14 free fermions in a floor plan of nine rectangles

A · · ·
B C D E
F · · ·
G H I ·

The lettered columns are 1, 2, 3 and 2 wide, and the rows, from the top, 3, 3, 2 and 2 high. Spinless fermions fill the lowest 14 levels λₙ of the continuum −∇² in their union, which has hard walls. Bound each level and the total energy. Do these levels obey Pólya's conjecture?

Bounds are rounded outwards (lower ones down, upper ones up), and the levels' ratios to Pólya's bound are rounded down. Gaps and percentages come from the printed bounds.

With area 41, the Li–Yau bound on the sum is 2π×14²/41 ≥ 30.03. Cutting the region into rectangles, and freeing each side that isn't entirely wall, lowers every level. A rectangle's levels are π² times the sum of (half-waves/length)² along x and y:

piece | size | hard on | levels/π²
A | 1×3 | left, right, top | too high: 1 + (1/6)² = 37/36
B | 1×3 | left | (1/2)² + 0 = 1/4; (1/2)² + (1/3)² = 13/36; too high: (1/2)² + (2/3)² = 25/36
CDE | 7×3 | right, bottom, top | (1/14)² + (1/3)² = 205/1764; (3/14)² + (1/3)² = 277/1764; (5/14)² + (1/3)² = 421/1764; (1/2)² + (1/3)² = 13/36; (1/14)² + (2/3)² = 793/1764; (3/14)² + (2/3)² = 865/1764; (9/14)² + (1/3)² = 925/1764; (5/14)² + (2/3)² = 1009/1764; too high: (1/2)² + (2/3)² = 25/36
F | 1×2 | left, right | too high: 1 + 0 = 1
G | 1×2 | left, bottom | (1/2)² + (1/4)² = 5/16; too high: (1/2)² + (3/4)² = 13/16
HI | 5×2 | right, bottom, top | (1/10)² + (1/2)² = 13/50; (3/10)² + (1/2)² = 17/50; (1/2)² + (1/2)² = 1/2; too high: (7/10)² + (1/2)² = 37/50

Hard partitions raise every level:

piece | size | levels/π²
A | 1×3 | too high: 1 + (1/3)² = 10/9
BCDE | 8×3 | (1/8)² + (1/3)² = 73/576; (1/4)² + (1/3)² = 25/144; (3/8)² + (1/3)² = 145/576; (1/2)² + (1/3)² = 13/36; (1/8)² + (2/3)² = 265/576; (5/8)² + (1/3)² = 289/576; (1/4)² + (2/3)² = 73/144; (3/8)² + (2/3)² = 337/576; (3/4)² + (1/3)² = 97/144; (1/2)² + (2/3)² = 25/36; too high: (5/8)² + (2/3)² = 481/576
F | 1×2 | too high: 1 + (1/2)² = 5/4
GHI | 6×2 | (1/6)² + (1/2)² = 5/18; (1/3)² + (1/2)² = 13/36; (1/2)² + (1/2)² = 1/2; (2/3)² + (1/2)² = 25/36; too high: (5/6)² + (1/2)² = 17/18

Crouzeix–Raviart levels μₙ on triangles of diameter at most h give 1/λₙ ≤ 1/μₙ + (0.1893h)² (Liu). This proves λ₁₆ ≥ 8.29, which lets the Lehmann–Goerisch method turn 15 piecewise polynomial Ritz functions into lower bounds. Level by level, there are four lower bounds and two upper ones:

n | ≥ cut | ≥ enclosing 8×10 box | ≥ Liu | ≥ Lehmann | ≤ Ritz | ≤ partitioned
1 | 1.146 | 0.252 | 1.243 | 1.24822 | 1.24823 | 1.251
2 | 1.549 | 0.548 | 1.693 | 1.70360 | 1.70361 | 1.714
3 | 2.355 | 0.715 | 2.442 | 2.46424 | 2.46425 | 2.485
4 | 2.467 | 1.011 | 2.705 | 2.72994 | 2.72996 | 2.742
5 | 2.566 | 1.042 | 3.473 | 3.52223 | 3.52224 | 3.565
6 | 3.084 | 1.486 | 3.487 | 3.53176 | 3.53178 | 3.565
7 | 3.355 | 1.505 | 4.463 | 4.52447 | 4.52454 | 4.541
8 | 3.564 | 1.733 | 4.766 | 4.85328 | 4.85340 | 4.935
9 | 3.564 | 1.782 | 4.825 | 4.90678 | 4.90683 | 4.952
10 | 4.436 | 2.195 | 4.862 | 4.94530 | 4.94543 | 5.004
11 | 4.839 | 2.276 | 5.550 | 5.66260 | 5.66283 | 5.775
12 | 4.934 | 2.566 | 6.443 | 6.58611 | 6.58669 | 6.649
13 | 5.175 | 2.621 | 6.532 | 6.68518 | 6.68618 | 6.854
14 | 5.645 | 2.862 | 6.563 | 6.72324 | 6.72450 | 6.854

Below, bracketing sums the cut and partitioned columns, and the finer Liu row and the last row sum theirs. The other rows are separate runs. Rows with a polynomial degree use Lehmann–Goerisch and Ritz, on meshes that are plain or graded towards the re-entrant corners. Liu's totals are compared with the last upper bound.

method | size | total ≥ | total ≤ | gap/upper | time
bracketing | 6 and 4 pieces | 48.6 | 60.9 | 20% | –
Liu, h = 1.0 | 320 edges | 47.29 | – | 21% | 50 ms
Liu, h = 0.25 | 5456 edges | 59.04 | – | 1.7% | 0.7 s
degree 2 | 89 functions | no bound, as Ritz value 15 is 9.450 | 65.55 | – | 7 ms
degree 3 | 220 functions | 57.1 | 60.6 | 5.8% | 30 ms
degree 3, graded | 526 functions | 58.4 | 60.5 | 3.5% | 50 ms
degree 5, graded | 2396 functions | 60.0869 | 60.0905 | 0.0060% | 0.2 s

Pólya's λₙ ≥ 4πn/41 holds for all 14: in order, the levels are at least 4.07, 2.77, 2.68, 2.22, 2.29, 1.92, 2.10, 1.97, 1.77, 1.61, 1.67, 1.79, 1.67, 1.56 times as high. Summed, it would give 32.18, or 54% of the last upper bound.